Free energy of the spin-½ Heisenberg antiferromagnet in a field on the checkerboard lattice with two types of bond at T = 8

The infinite checkerboard lattice has sites A and B in each cell (x,y). With a bare letter meaning cell 0, the bonds of type 1 are the translates of A–A(1,0), A–B, A–B(1,0), A–B(0,−1) and A–B(1,−1); those of type 2 are the translates of B–B(0,1). Each site has Pauli matrices σ = (X, Y, Z), and H is the sum of σᵢ·σⱼ over bonds of type 1, 2 σᵢ·σⱼ over bonds of type 2 and −Zᵢ over sites. Bound f = −T ln tr e^(−H/T) per site.

Bounds are rounded outwards (lower ones down, upper ones up). Gaps and their scale Δ come from the printed numbers, and Δ is rounded up.

Cover the lattice with copies of a tile of N sites. The product of their Gibbs states gives Nf ≤ −T ln tr e^(−H_tile/T) + ⟨cut bonds⟩ (Gibbs–Bogoliubov). For a lower bound, put bonds related by H's symmetries in one class, and divide each coupling in the tile by the share of its class that the tiles keep. H is then the mean of that tiling's symmetric images, and as f is concave in H, Nf is at least the scaled tile's free energy.

The tile 1 = A, 2 = B has these levels, with Sᶻ = ΣZᵢ/2.
total spin 0: −3
total spin 1: 1
These are without the field, which adds −2 Sᶻ.
The trace is e^(3/8) + e^(1/8) + e^(−1/8) + e^(−3/8) ≈ 4.1579, and the cut bonds add 0.0690, so f ≤ −5.6655. It lacks a class of bond, and so gives no lower bound.

The tile 1 = B(0,−1), 2 = A(−1,0), 3 = A, 4 = B, repeated by (2,0) and (1,1), has these levels.
total spin 0: −9, −5
total spin 1: −5, −1 (×2)
total spin 2: 7
These are without the field, which adds −2 Sᶻ.
The trace is e^(9/8) + e^(7/8) + 2e^(5/8) + 3e^(3/8) + 2e^(1/8) + … ≈ 19.8288, and the cut bonds add 0.04310, so f ≤ −5.9634. Scaling 1–2, 1–3, 2–3, 1–4, 2–4, 3–4 by 2 makes the trace e^(9/4) + e^(3/2) + 2e^(5/4) + e^(1) + 2e^(1/2) + … ≈ 32.458, so f ≥ −6.9599.

The tile 1 = B(0,−1), 2 = A(−1,0), 3 = A, 4 = B, 5 = A(0,1), 6 = B(0,1), repeated by (3,0) and (2,1), has these levels.
total spin 0: the characteristic polynomial has the factor E³ + 15E² + 47E − 47, and the levels are −9 − 2√3, −9.585, −6.205, −9 + 2√3, 0.790
total spin 1: −10.790, −9.553, −7.987, −3.795, −3.744, −2.642, −0.415, 0.474, 5.452
total spin 2: the characteristic polynomial has the factor E⁴ − 8E³ − 34E² + 312E − 431, and the levels are −6.435, 1.923, 3, 4.181, 8.331
total spin 3: 11
These are without the field, which adds −2 Sᶻ.
With them unrounded, the trace is e^(1.60) + e^(1.56) + e^(1.44) + e^(1.35) + e^(1.30) + … ≈ 91.85, and the cut bonds add 0.079, so f ≤ −6.0137. Scaling 1–2, 1–3, 2–4, 3–4, 4–5, 5–6 by 2, 2–3 by 3 and 1–4, 4–6 by 3/2 makes the trace e^(3.04) + e^(2.84) + e^(2.59) + e^(2.34) + e^(2.12) + … ≈ 174.228, so f ≥ −6.8805.

These are the bounds from the tiles found to keep the most squared coupling, with times that leave out that search.
N | bonds kept | f ≥ | f ≤ | time
2 | 1 of 6 | – | −5.6655 | <0.01 s
4 | 6 of 12 | −6.9599 | −5.9634 | 0.02 s
6 | 9 of 18 | −6.8805 | −6.0137 | 0.03 s
8 | 13 of 24 | −6.7252 | −6.0563 | 0.07 s
10 | 16 of 30 | −6.7528 | −6.0690 | 0.2 s
12 | 23 of 36 | −6.7130 | −6.0801 | 4 s

Now order the sites by y, then x, then letter. Give each a shield, a few earlier sites, and let h be its bonds to earlier sites plus its field. By strong subadditivity, f is at least the mean over sites of ⟨h⟩ − T[S(site and shield) − S(shield)]. Each term alone is at least −T ln λmax(R), where R is e^(−h/T) traced over the site.
A has the earlier neighbours A(−1,0), B(1,−1), B(0,−1), and R has eigenvalues 2.034 (×2), 2.100 (×2), 2.175, 2.243, 2.311, 2.379. Its shield then grows by B(2,−1), B(−1,0).
B has the earlier neighbours A, A(−1,0), B(0,−1), and R has eigenvalues 2.068, 2.110, 2.173, 2.313, 2.395, 2.492, 2.588, 2.682. Its shield then grows by B(−1,0), B(1,−1).
So −4 ln(2.379 × 2.682) gives f ≥ −7.42. The Markov entropy decomposition instead minimizes that mean over density matrices that agree wherever their images under H's symmetries overlap, with shields grown to k sites. Its gap to the best tiling's f ≤ −6.0801 is given relative to Δ = 0.808, the most that the best lower bound lets f lie below −T ln 2.
k | unknown averages | f ≥ | gap/Δ | time
3 | 47 | −6.3842 | 38% | 0.2 s
4 | 222 | −6.3542 | 34% | 0.4 s
5 | 689 | −6.3529 | 34% | 2 s

These are some uncertified averages in the density matrices that attain those bounds.
average | k = 3 | k = 4 | k = 5
⟨XX⟩ on A, A(1,0) | −0.108 | −0.111 | −0.111
⟨ZZ⟩ on A, A(1,0) | −0.102 | −0.105 | −0.105
⟨XX⟩ on A, B | −0.096 | −0.087 | −0.086
⟨ZZ⟩ on A, B | −0.093 | −0.083 | −0.082
⟨XX⟩ on B, B(0,1) | −0.254 | −0.261 | −0.262
⟨ZZ⟩ on B, B(0,1) | −0.251 | −0.259 | −0.259
⟨Z⟩ on A | 0.072 | 0.073 | 0.073
⟨Z⟩ on B | 0.046 | 0.046 | 0.046
⟨ZZ⟩ on A, B(2,−1) | 0.218 | 0.029 | 0.021

For comparison, the high-temperature series −T ln 2 − (29/4)T⁻¹ + 6T⁻² + (557/24)T⁻³ is no bound. It is set beside the bounds on f here.
T | k = 4 ≥ | tiles ≤ | series
32 | −22.402 | −22.328 | −22.401
16 | −11.520 | −11.377 | −11.514
8 | −6.355 | −6.080 | −6.312
4 | −4.197 | −3.683 | −3.847
2 | −3.648 | −2.724 | −0.610